Bound states of a waveguide link with two leads

← A · · · B ·
· C D E F G H
← I · J · · ·

The lettered columns are 3, 1, 3, 1, 3 and 2 wide, and the rows, from the top, 2, 1 and 2 high. Each arrow continues its row or column to infinity. With hard walls, bound the eigenvalues λₙ of −∇² below the continuum.

Bounds are rounded outwards (lower ones down, upper ones up). Gaps and binding energies come from the printed numbers.

The leads are 2 wide, so the continuum's edge is π²/4 = 2.467401. Hersch's method gives each shared border its own number p, and adds p∫ψ² over that border to the energy on one side and −p∫ψ² on the other, which changes nothing in total. Each piece then separates into intervals with these Robin coefficients at their ends (∞ at walls), and λ₁ is at least the lowest piece's level. The table gives each interval's two coefficients and its ground state, with rounded constants and coordinates measured within the piece, and adds up the exact levels, each rounded down.

piece | x ends: ground state | y ends: ground state | level ≥
A | (1.14, ∞): sin(0.836(3−x)) | (−0.14, ∞): sin(0.685(2−y)) | 0.699 + 0.468 = 1.167
B | (∞, ∞): sin(πx/3) | (−0.45, ∞): sin(0.271(2−y)) | 1.096 + 0.073 = 1.169
C | (∞, 2.94): sin(0.944x) | (0.14, 0.14): cos(0.523y − 0.26) | 0.890 + 0.273 = 1.163
D | (−2.94, 1.45): cosh(2.95(1−x) + 0.54) | (∞, ∞): sin(πy) | −8.677 + 9.869 = 1.192
E | (−1.45, 2.94): sinh(1.45(3−x) + 0.54) | (0.45, ∞): sin(1.81(1−y)) | −2.103 + 3.290 = 1.187
F | (−2.94, 1.45): cosh(2.95(1−x) + 0.54) | (∞, ∞): sin(πy) | −8.677 + 9.869 = 1.192
G | (−1.45, 2.95): sinh(1.45(3−x) + 0.54) | (∞, 0.45): sin(1.81y) | −2.103 + 3.290 = 1.187
H | (−2.95, ∞): sinh(2.95(2−x)) | (∞, ∞): sin(πy) | −8.703 + 9.869 = 1.166
I | (1.14, ∞): sin(0.836(3−x)) | (∞, −0.14): sin(0.685y) | 0.699 + 0.468 = 1.167
J | (∞, ∞): sin(πx/3) | (∞, −0.45): sin(0.271y) | 1.096 + 0.073 = 1.169

The leads at A and I, with p = −1.14, have π²/4 − 1.14² ≥ 1.167. So λ₁ ≥ 1.163.

Cutting off a lead 1.5 widths down with a Robin wall of coefficient κ leaves a tail that costs at least its threshold minus κ². So λₙ is at least the smaller of that and the cut region's n-th level, which finite elements bound by Lehmann–Goerisch. The same functions, with tails that decay at the rate κ, give upper bounds. Binding is the edge minus the upper bound.

n | κ | lower | upper | binding/edge | gap/binding
1 | 1.083 | 1.29382 | 1.29384 | 47.6% | 0.0017%
2 | 0.5646 | 2.14847 | 2.14849 | 12.9% | 0.0063%
3 | 0.5624 | 2.15096 | 2.15099 | 12.8% | 0.0095%
4 | 0.5025 | 2.21477 | 2.21480 | 10.2% | 0.012%

Neumann cuts at the arrows' tails leave level 5 at or above 3.183, so exactly four levels lie below the edge. The maps give the trial probabilities in percent (uncertified), with the sign of ψ, or ± where both signs matter.

n = 1, with 3% in the leads:
31  ·  ·  · <1  ·
35 <1 <1 <1 <1 <1
31  · <1  ·  ·  ·

n = 2, with under 1% in the leads:
 <1   ·   ·   · +39   ·
 <1  <1 +11  <1 +10  <1
 <1   · +40   ·   ·   ·

n = 3, with under 1% in the leads:
 <1   ·   ·   · +40   ·
 <1  <1 −10  <1 +11  <1
 <1   · −39   ·   ·   ·

n = 4, with 21% in the leads:
+38   ·   ·   ·  <1   ·
 ±3  <1  <1  <1  <1  <1
−38   ·  <1   ·   ·   ·